Extended Bose–Hubbard model on the Cairo pentagonal lattice at filling 1/3

Each site of the infinite Cairo pentagonal lattice holds any number of bosons, n = b†b. An A site (1/3 of all) has 4 AB bonds, and a B site has 2 AB bonds and 1 BB bond.
H = −Σ_AB K_ij − ½ Σ_BB K_ij + (3/2) Σ_AB n_i n_j + ¾ Σ_BB n_i n_j + Σ u_i, with K_ij = b_i†b_j + h.c. and u = 3n(n − 1).
Bound e, the lowest energy per site at mean density ⟨n⟩ = 1/3.

Bounds and percentage ranges are rounded outwards (lower ends down, upper ends up). Gaps and other percentages come from the printed numbers.

Anderson's bound writes H as a sum of overlapping cluster Hamiltonians h, each at least its lowest level. A chemical potential handles the density: replacing u by v = u + 3.16n shifts e by 79/75. Each h conserves N = Σ n, so small N can be diagonalized (levels at or near the minimum are rounded down, to certified floors). For the tail of large N, h is bounded by a sum of one-site floors, since ±K_ij ≤ n_i + n_j, and n_i n_j ≥ 0.
An AB bond, from A to B, has h = −K₁₂ + (3/2)n₁n₂ + ¼v₁ + 0.4v₂. On |0, 2⟩, |1, 1⟩, |2, 0⟩ it is [4.928, −√2, 0; −√2, 3.554, −√2; 0, −√2, 3.08]. For N = 0…2 the lowest levels are 0, −0.0008, 1.601. For whole n the floor is 0.75n² − 0.96n ≥ 0.3n − 0.51 on A and 1.2n² − 0.936n ≥ 0.3n − 0.036 on B, so h ≥ 0.3N − 0.546, which is at least 0.054 from N = 2 on.
A BB bond has h = −½K₁₂ + ¾n₁n₂ + 0.2(v₁ + v₂). On |1, 1⟩, |2, 0⟩ (symmetrized) it is [2.014, −1; −1, 2.464]. For N = 0…2 the lowest levels are 0, 0.132, 1.214. For whole n the floor is 0.6n² − 0.468n ≥ 0 on each end, so h ≥ 0 for all N.
So e ≥ −79/75 + 4/3 × (−0.0008) + 1/3 × 0 ≥ −1.055.

For the star of bonds around an A site, let h be 0.85u + 0.79n at the centre, plus the mean of 1.42u + 0.88n − 3.2K + 5.4n n_centre over its 4 AB neighbours. For N = 0…4 the lowest levels are 0, −1.1202, −1.115, −0.675, 0.038, and none is below 1.659 from there to N = 7. For whole n the floor is 2.55n² − 4.96n ≥ 1.8n − 4.21 on the centre and 1.065n² − 1.645n ≥ 1.8n − 2.63 on each of 4 tips, so h ≥ 1.8N − 14.73, which is at least −0.33 from N = 8 on.
For the star of bonds around a B site, let h be 0.24u + 0.45n at the centre, plus the mean of 0.075u + 0.115n − 0.4K + 0.3n n_centre over its 2 AB neighbours, plus 0.05u + 0.13n − 0.25K + 0.375n n_centre for its BB neighbour. For N = 0…7 the lowest levels are 0, −0.152, −0.1546, −0.063, 0.131, 0.413, 0.785, 1.246. For whole n the floor is 0.72n² − 0.92n ≥ 0.3n − 0.5 on the centre, 0.1125n² − 0.255n ≥ 0.3n − 0.66 on each of 2 tips and 0.15n² − 0.27n ≥ 0.3n − 0.54 on one tip, so h ≥ 0.3N − 2.36, which is at least 0.04 from N = 8 on.
The stars add up to H with u replaced by u + 1.02n, so e ≥ −0.34 + 1/3 × (−1.1202) + 2/3 × (−0.1546) ≥ −0.817.

Trial states bound e from above. The best Gutzwiller product of one-site states that was found has probabilities P(0), P(1), … ≈ 0.646, 0.331, 0.023, <0.001, … with |⟨b⟩| = 0.59 on A, and 0.701, 0.287, 0.012, <0.001, … with |⟨b⟩| = 0.53 on B. From its unrounded amplitudes, on-site energy 0.097, neighbours' interaction 0.259 and hopping −0.934 give e ≤ −0.578. Products of clusters of 2 sites, holding 1/4 of the AB bonds and 1/2 of the BB bonds, give −0.604. Those of 4 sites, holding 9/16 of the AB bonds, give −0.634.

In the table, a cluster's bonds first have equal weights within a class, each with its share of its ends. Then each u, n, K_ij and n_i n_j gets its own weight. The chemical potential is optimized for every entry. Sectors up to the listed N (lower for a row's smaller clusters) are certified one by one, on symmetric states, which hold the lowest level by Perron–Frobenius. A double star is a bond and every bond that touches it. Gaps from the reweighted bounds to −0.634 are relative to T = 0.918, the size of the hopping energy in the cluster product.
clusters | sites | N ≤ | states in the largest sector | e ≥ (equal) | e ≥ (reweighted) | gap | seconds
bonds | 2, 2 | 24 | 25 | −1.055 | −1.030 | 43% | 0.4
stars | 5, 4 | 9 | 71 | −0.839 | −0.815 | 20% | 1
pentagons | 5 | 6 | 110 | −0.853 | −0.845 | 23% | 0.2
double stars | 7, 6 | 16 | 18852 | −0.843 | −0.774 | 15% | 21

Once averaged over the lattice's symmetries, a state has the same ⟨n⟩, ⟨u⟩ and ⟨K⟩ throughout each class, and reweighting exploits that. The optimum of the equally weighted double stars has these uncertified averages (leaving out a cluster whose bonds' best weights are nearly 0, where any missing share lies):
part | averages | its best share of the class's u or K
α: 1 B site of degree 3 | ⟨n⟩ = 0.34, ⟨u⟩ = 0.032 | 0.66
β: 1 A site of degree 4 | ⟨n⟩ = 0.43, ⟨u⟩ = 0.077 | 0.91
γ: 3 B sites of degree 1 | ⟨n⟩ = 0.22, ⟨u⟩ = 0.011 | 0.26
δ: 1 A site of degree 1 | ⟨n⟩ = 0.42, ⟨u⟩ = 0.015 | 0.08
ε: 1 B site of degree 1 | ⟨n⟩ = 0.16, ⟨u⟩ = 0.003 | 0.07
1 AB bond α–β | ⟨K⟩ = 0.57 | 0.55
3 AB bonds β–γ | ⟨K⟩ = 0.60 | 0.33
1 AB bond α–δ | ⟨K⟩ = 0.74 | 0.12
1 BB bond α–ε | ⟨K⟩ = 0.46 | 0.98
After reweighting, ⟨u⟩ = 0.035 on B sites, ⟨u⟩ = 0.103 on A sites, ⟨K⟩ = 0.65 on AB bonds and ⟨K⟩ = 0.53 on BB bonds. Leaving the weights of n, of u or of the bonds unoptimized gives −0.785, −0.790 or −0.823. With all weights free, also making equivalent sites agree on every P(n) up to n = 4 gives −0.773. Thus −0.773 ≤ e ≤ −0.634, and the Gutzwiller bound is too high by 6.1% to 22% of T.

With the hopping scaled by s, using reweighted stars:
s | e ≥ | Gutzwiller e ≤ | its largest |⟨b⟩|
1/4 | −0.158 | −0.013 | 0.53
1/2 | −0.341 | −0.138 | 0.55
3/4 | −0.573 | −0.349 | 0.56
5/4 | −1.062 | −0.814 | 0.61
3/2 | −1.312 | −1.056 | 0.62
2 | −1.816 | −1.548 | 0.63
As e is concave in s, the true hopping energy at s = 1 is at least (−1.816 + 0.634)/1 = −1.182 and at most (−0.634 + 0.158)/0.75 < −0.634.